Ground-state bootstrap of an anharmonic well in a magnetic field

A spinless particle of unit mass and charge moves in ℝ², with ħ = 1, in a uniform field B = 0.5 across the plane. H = ½(p − A)² + V, with A = ½B(−y, x) and
  V = 0.5(x² − 2)² + y² + 3x²y².
Bound the ground energy E₀ on both sides.

Bounds, including those on trial energies, are rounded outwards (lower ones down, upper ones up). Widths, growth factors and percentages come from the printed numbers, and keep two significant digits.

Expanded,
  H = 0.5p_x² + 0.5p_y² − 0.25xp_y + 0.25yp_x + 0.5x⁴ + 3x²y² − 1.96875x² + 1.03125y² + 2.
Means are averaged over the symmetries (x, y) → (−x, −y); y → −y with complex conjugation. The equations of motion are
  i[H, x] = p_x + 0.25y
  i[H, y] = p_y − 0.25x
  i[H, p_x] = 0.25p_y − 2x³ − 6xy² + 3.9375x
  i[H, p_y] = −0.25p_x − 6x²y − 2.0625y
and stationarity gives
  O = xy: ⟨xp_y⟩ + ⟨yp_x⟩ − 0.25⟨x²⟩ + 0.25⟨y²⟩ = 0
  O = xp_x: (16⟨p_x²⟩ + 4⟨xp_y⟩ + 4⟨yp_x⟩ − 32⟨x⁴⟩ − 96⟨x²y²⟩ + 63⟨x²⟩)/16 = 0
  O = yp_y: (16⟨p_y²⟩ − 4⟨xp_y⟩ − 4⟨yp_x⟩ − 96⟨x²y²⟩ − 33⟨y²⟩)/16 = 0
No operator lowers the ground energy, so ⟨O†[H, O]⟩ ≥ 0:
  O = x − iy: −⟨xp_y⟩ + ⟨yp_x⟩ + 0.25⟨x²⟩ + 0.25⟨y²⟩ + 1 ≥ 0
  O = p_x + ip_y: (−4⟨p_x²⟩ − 4⟨p_y²⟩ + 32⟨x³p_y⟩ − 96⟨x²yp_x⟩ + 96⟨xy²p_y⟩ − 63⟨xp_y⟩ − 33⟨yp_x⟩ + 96⟨x²⟩ + 48⟨y²⟩ − 15)/16 ≥ 0
  O = p_x − ip_y: (4⟨p_x²⟩ + 4⟨p_y²⟩ − 32⟨x³p_y⟩ + 96⟨x²yp_x⟩ − 96⟨xy²p_y⟩ + 63⟨xp_y⟩ + 33⟨yp_x⟩ + 96⟨x²⟩ + 48⟨y²⟩ − 15)/16 ≥ 0
  O = p_x − ix: (−32⟨p_x²⟩ + 8⟨xp_y⟩ − 8⟨yp_x⟩ − 64⟨x⁴⟩ − 192⟨x²y²⟩ + 222⟨x²⟩ + 96⟨y²⟩ − 47)/32 ≥ 0
  O = p_y − iy: (−32⟨p_y²⟩ + 8⟨xp_y⟩ − 8⟨yp_x⟩ − 192⟨x²y²⟩ + 96⟨x²⟩ − 66⟨y²⟩ + 49)/32 ≥ 0
Products of x and p are Weyl-ordered.

The lowest Landau level and V ≥ 0 give E₀ ≥ 0.25. With mixed moments, H equals 0.6 + 3x²y² + Σ v†Gv, where the positive pivots of G's Gaussian elimination show that it is a sum of squares:
  v = (x², 1), G = [0.5, −1.014375; −1.014375, 2.2], pivots ≈ 0.50, 0.14
    v†Gv = 0.5x⁴ − 2.02875x² + 2.2
  v = (p_y, ip_x, iy, x), G = [0.5, −0.1, −0.7, −0.125; −0.1, 0.5, 0.125, 0.1; −0.7, 0.125, 1.03125, 0.2; −0.125, 0.1, 0.2, 0.06], pivots ≈ 0.50, 0.48, 0.051, 0.0023
    v†Gv = 0.5p_x² + 0.5p_y² − 0.25xp_y + 0.25yp_x + 0.06x² + 1.03125y² − 0.8
So E₀ ≥ 0.6.

By themselves, squares O†O with O above weight 2 add nothing, since their leading terms can't cancel. They count in the rows that impose both ⟨O†O⟩ ≥ 0 and ⟨O†[H, O]⟩ ≥ 0. The weights are 1 for x and y and 2 for each momentum. The table has the least and greatest ⟨H⟩ that the constraints allow, for all O up to a weight, from exactly checked semidefinite duals. The width between them is relative to E₀ − min V ≈ 2.57.

constraints | free moments | lower | upper | width | seconds
squares only | 9 | 0.80 | none | — | 0.06
both, weight 2 | 7 | 0.80 | 3.38 | 1.0 | 0.09
both, weight 3 | 15 | 2.517 | 2.88 | 0.14 | 0.1
both, weight 4 | 24 | 2.5722 | 2.68 | 0.042 | 0.3
both, weight 5 | 39 | 2.573455 | 2.57421 | 2.9×10⁻⁴ | 1
both, weight 6 | 55 | 2.57346678 | 2.5734719 | 2.0×10⁻⁶ | 5

A trial state with 46 oscillator states a mode gives E₀ ≤ 2.57346708. With constraints left out at weight 5, each bound's distance from the opposite end of the best interval, [2.57346678, 2.57346708], grows by the factor in brackets:

restriction | lower | upper
momenta appear in no product | 2.492 (×6700) | 3.14 (×760)
no product of two momenta | 2.57247 (×83) | 2.652 (×110)
no O above weight 2 mixes variables | 2.477 (×8000) | 2.86 (×390)
⟨O†[H, O]⟩ ≥ 0 only to weight 4, stationarity kept | 2.5722 (×100) | 2.68 (×140)
⟨O†O⟩ only to weight 4 | 2.57333 (×11) | 2.591 (×24)

With ⟨H⟩ at most the trial state's energy, the constraints bound other means, beside uncertified values.

mean of | certified at weight 5 | an optimum with squares only
L = xp_y − yp_x | [0.10527, 0.10532] | 0.30
x² + y² | [1.07717, 1.07729] | 2.37
x² − y² | [0.66310, 0.66327] | 1.69
(x² + y²)² | [1.97783, 1.97811] | not fixed

The trial states (x + iy)ᵐ exp(−(x² + y²)/4v) have energies
  m = 0: 0.25/v + 2 − 0.9375v + 4.5v² ≤ 2.937 at v = 0.34
  m = 1: 0.5/v + 1.75 − 1.875v + 13.5v² ≤ 4.066 at v = 0.29
At B = 0, weight 5 and a trial state put the ground energy in [2.552818, 2.552831], so the diamagnetic shift is in [0.0206357, 0.0206491]. Keeping the zero-field state adds B²⟨x² + y²⟩/8 ≈ 0.0337, which is 63% above the shift's upper bound. In other fields, at weight 5:

B | E₀ | ⟨xp_y − yp_x⟩
0.25 | [2.55800, 2.55880] | [0.0519, 0.0522]
0.75 | [2.59887, 2.59960] | [0.1612, 0.1620]
1 | [2.63377, 2.63445] | [0.2215, 0.2224]